Bounds on the lowest ²A₁ and ⁴B₂ levels of three electrons on charges 1, 1, 3/2, 1 and 1 (trigonal bipyramid, R = 2 bohr)

Three electrons move in the continuum around fixed point charges: X(1) and X(2) are the poles of a trigonal bipyramid with every edge R, and X(3), X(4) and X(5) go round its equator, where R = 2. In atomic units Ĥ = h₁ + h₂ + h₃ + 1/r₁₂ + 1/r₁₃ + 1/r₂₃, with h = −∇²/2 − 1/r_X(1) − 1/r_X(2) − (3/2)/r_X(3) − 1/r_X(4) − 1/r_X(5). Energies omit the Coulomb energy among the centres, 5·1/2 + 4·(3/2)/2 + 1/3.266 ≈ 5.806. The point group is C2v, with X(1) at (0, 1.63, −0.10), X(3) at (0, 0, 1.05) and X(4) at (1.00, 0, −0.68) and the others placed by symmetry. In each of the sectors ²A₁ (totally symmetric) and ⁴B₂ (transforming like y), the levels are E₀ ≤ E₁ ≤ …, with each multiplet counted once. Enclose E₀.

Bounds are rounded outwards (lower ones and ρ down, upper ones up). Percentage gaps come from the printed numbers.

The simplest bound unites the centres. With the hydrogen-like g_A = −∇²/2 − 5.5/r_A, h = (2/11)g_X(1) + (2/11)g_X(2) + (3/11)g_X(3) + (2/11)g_X(4) + (2/11)g_X(5), so dropping the repulsion and filling each g's shells gives at least −34.03125 for doublets (1s² 2s) and −22.6875 for quartets (1s 2s 2p). The states of h below −0.7 are counted by the eigenvalues above 1 of its Birman–Schwinger kernel. Expanding that in 1425 Sturmians, with a bound on the rest, shows that eigenvalue number 30 is at most 0.969, so there are only 29: 12×a₁ + 7×b₂ + 7×b₁ + 3×a₂. Gaussian orbitals |i⟩ approximate those, and 2×b₂ + 3×a₁ + b₁ + a₂ more allow for correlation. Bounds on their residuals prove h ≥ Σ eᵢ|i⟩⟨i| − 0.7(1 − P), where P projects on all 36. These are the main ones used below, with their radius about the centre of charge, their mean inverse distance from each kind of centre (which shows where they sit) and their e:

orbital | √⟨r²⟩ | ⟨1/r_X(1)⟩ | ⟨1/r_X(3)⟩ | ⟨1/r_X(4)⟩ | e
1a₁ | 1.28 | 0.59 | 1.17 | 0.68 | −3.341
2a₁ | 1.58 | 0.52 | 1.06 | 0.72 | −2.570
1b₂ | 1.81 | 0.81 | 0.55 | 0.53 | −2.433
1b₁ | 1.71 | 0.48 | 0.54 | 0.86 | −2.307
3a₁ | 2.1 | 0.77 | 0.51 | 0.54 | −1.893
4a₁ | 2.6 | 0.41 | 0.51 | 0.46 | −1.577
2b₂ | 2.5 | 0.46 | 0.51 | 0.42 | −1.477
1a₂ | 2.5 | 0.46 | 0.42 | 0.45 | −1.439

Without repulsion a configuration has its bare energy, the sum of its e. Bazley's projection restores part of the repulsion: by Cauchy–Schwarz, 1/r₁₂ is at least the operator that is (Q r₁₂ Q)⁻¹ on a set Q of orbital pairs and 0 elsewhere. One use of it is to split Ĥ into pairs, as half the sum of hᵢ + hⱼ + 2/rᵢⱼ. Each term is then above −4.950 (³A₁) as a triplet and −5.382 (¹A₁) as a singlet. That gives (3/4)(−4.950 − 5.382) ≥ −7.749 for doublets, which have on average 3/2 pairs of each kind, and (3/2)(−4.950) ≥ −7.425 for quartets, whose three pairs are all triplets. With the three projected repulsions kept together, a state with an electron outside P is only known to lie above the other two electrons' bound plus that electron's −0.7. That is a ceiling on the bounds, at −5.984 − 0.7 = −6.684 for doublets and −5.417 − 0.7 = −6.117 for quartets. With all pairs in Q, the sectors with the lowest bounds are:

sector | lowest configuration | bare | configurations | E₀ ≥
²A₁ | (1a₁)² 2a₁ | −3.341 − 3.341 − 2.570 = −9.252 | 4111 | −7.475
²B₂ | (1a₁)² 1b₂ | −3.341 − 3.341 − 2.433 = −9.115 | 3945 | −7.448
²B₁ | (1a₁)² 1b₁ | −3.341 − 3.341 − 2.307 = −8.989 | 3824 | −7.302
²A₂ | (1a₁)² 1a₂ | −3.341 − 3.341 − 1.439 = −8.121 | 3660 | −6.696
⁴B₂ | 1a₁ 2a₁ 1b₂ | −3.341 − 2.570 − 2.433 = −8.344 | 1815 | −6.946
⁴B₁ | 1a₁ 2a₁ 1b₁ | −3.341 − 2.570 − 2.307 = −8.218 | 1772 | −6.803
⁴A₂ | 1a₁ 1b₂ 1b₁ | −3.341 − 2.433 − 2.307 = −8.081 | 1760 | −6.705
⁴A₁ | 1a₁ 2a₁ 3a₁ | −3.341 − 2.570 − 1.893 = −7.804 | 1793 | −6.470

The next bare energies in ²A₁ are (1a₁)² 3a₁ at −8.575, 1a₁ (2a₁)² at −8.481 and (1a₁)² 4a₁ at −8.259. The next bare energies in ⁴B₂ are 1a₁ 1b₂ 3a₁ at −7.667, 1a₁ 2a₁ 2b₂ at −7.388 and 1a₁ 1b₂ 4a₁ at −7.351. With Q limited to pairs of the lowest orbitals (62 s in all), the ceiling and the first two levels' bounds are:

orbitals | ²A₁ ceiling | E₀ ≥ | E₁ ≥ | ⁴B₂ ceiling | E₀ ≥ | E₁ ≥
2 | −6.742 | −8.209 | −7.957 | −6.475 | −7.887 | −7.669
3 | −6.735 | −7.956 | −7.929 | −6.349 | −7.234 | −7.089
4 | −6.729 | −7.923 | −7.607 | −6.153 | −7.234 | −7.023
6 | −6.711 | −7.550 | −7.482 | −6.142 | −7.004 | −6.920
9 | −6.710 | −7.534 | −7.261 | −6.137 | −6.988 | −6.652
13 | −6.705 | −7.522 | −7.050 | −6.133 | −6.974 | −6.475
29 | −6.698 | −7.507 | −7.032 | −6.127 | −6.963 | −6.425
32 | −6.689 | −7.492 | −7.018 | −6.122 | −6.956 | −6.414
36 | −6.684 | −7.475 | −7.011 | −6.117 | −6.946 | −6.410

For a normalized ψ of K symmetrized correlated Gaussians, λ = ⟨Ĥ⟩ is an upper bound and r = (Ĥ − λ)ψ is the residual. If λ < ρ ≤ E₁, then (Ĥ − E₀)(Ĥ − ρ) ≥ 0, which gives Temple's E₀ ≥ λ − ‖r‖²/(ρ − λ). Even with half its kinetic energy, h is certified to stay above −4.7. So with T the electrons' kinetic energy and any s > 0, Ĥ + c ≥ (T + s)/2 for c = 14.1 + s/2. Dividing the product by Ĥ + c discounts the residual's short wavelengths, and gives the weighted bound E₀ ≥ λ − μ(ρ + c)/(ρ − λ) for a certified μ ≥ 2⟨r|(T + s)⁻¹|r⟩. Both norms are rounded up far enough to cover the rounding of λ.

²A₁ has ρ = −7.011, s = 2 and c = 15.1:

K | λ | ‖r‖² | μ | Temple's bound | weighted bound | seconds
1 | −7.058 | 2.87 | 0.471 | −68.2 | −88.121 | 0.2
2 | −7.191 | 2.94 | 0.321 | −23.6 | −21.617 | 0.5
4 | −7.302 | 2.82 | 0.197 | −17.00 | −12.779 | 1.0
8 | −7.368 | 2.04 | 0.0845 | −13.09 | −9.283 | 2.7
16 | −7.399 | 1.30 | 0.0369 | −10.75 | −8.169 | 6.8
32 | −7.413 | 0.934 | 0.0156 | −9.74 | −7.727 | 22
64 | −7.418 | 0.553 | 0.00566 | −8.78 | −7.531 | 76

In the last row ρ − λ = 0.407, so the weighted bound subtracts 0.00566·8.089/0.407 ≤ 0.113.

⁴B₂ has ρ = −6.41, s = 2 and c = 15.1:

K | λ | ‖r‖² | μ | Temple's bound | weighted bound | seconds
1 | −6.613 | 2.81 | 0.404 | −20.5 | −23.908 | 0.2
2 | −6.746 | 2.69 | 0.243 | −14.76 | −13.031 | 0.4
4 | −6.840 | 2.47 | 0.126 | −12.59 | −9.387 | 0.9
8 | −6.883 | 1.68 | 0.0596 | −10.44 | −7.978 | 2.7
16 | −6.903 | 1.26 | 0.0289 | −9.46 | −7.413 | 7.8
32 | −6.914 | 0.719 | 0.00856 | −8.35 | −7.062 | 25
64 | −6.9178 | 0.443 | 0.00298 | −7.791 | −6.9688 | 81

In the last row ρ − λ = 0.5078, so the weighted bound subtracts 0.00298·8.69/0.5078 ≤ 0.0510.

Here are the lower bounds together. In brackets is each one's gap to the best upper bound, relative to the ionization energy (the ion's ground energy, from a separate trial function, less this level's upper bound: −5.956 + 7.418 = 1.462 for ²A₁) and the mean electron repulsion (1.342 for ⁴B₂).

method | ²A₁ | ⁴B₂
united centres | −34.032 (1820%) | −22.688 (1175%)
bare | −9.252 (125%) | −8.344 (106%)
pairs | −7.749 (23%) | −7.425 (38%)
Bazley, 36 orbitals | −7.475 (3.9%) | −6.946 (2.1%)
Temple | −8.78 (93%) | −7.791 (65%)
weighted | −7.531 (7.7%) | −6.9688 (3.8%)
E₀ ∈ | [−7.475, −7.418] | [−6.946, −6.9178]

⁴B₂ − ²A₁ is in [0.472, 0.5572], and the first row whose bound on ⁴B₂ proves that order is "Bazley, 36 orbitals". Adding at least 5.806 for the centres puts ²A₁ above −1.669, at least 0.456 above separated centres with one 1s electron on a charge 3/2, one 1s electron on a charge 1 and one 1s electron on another charge 1 (−9/8 − 1/2 − 1/2 = −2.125). Adding at least 5.806 for the centres puts ⁴B₂ above −1.140, at least 0.985 above separated centres with one 1s electron on a charge 3/2, one 1s electron on a charge 1 and one 1s electron on another charge 1. With only ²B₂ ≥ −7.448 from Bazley's projection, this does not prove ²A₁ to be the lowest doublet. The lowest quartet is ⁴B₂, as the same methods give ⁴B₁ ≥ −6.803, ⁴A₂ ≥ −6.705 and ⁴A₁ ≥ −6.470. The last trial functions have these means, which are not bounds (Σ runs over the electrons or their pairs, and equivalent centres are averaged):

state | kinetic energy | r₁₂ | Σ1/rᵢⱼ | Σ1/r_X(1) | Σ1/r_X(3) | Σ1/r_X(4)
²A₁ | 2.675 | 2.22 | 1.639 | 1.683 | 2.888 | 2.017
⁴B₂ | 3.075 | 2.53 | 1.342 | 1.881 | 2.616 | 1.824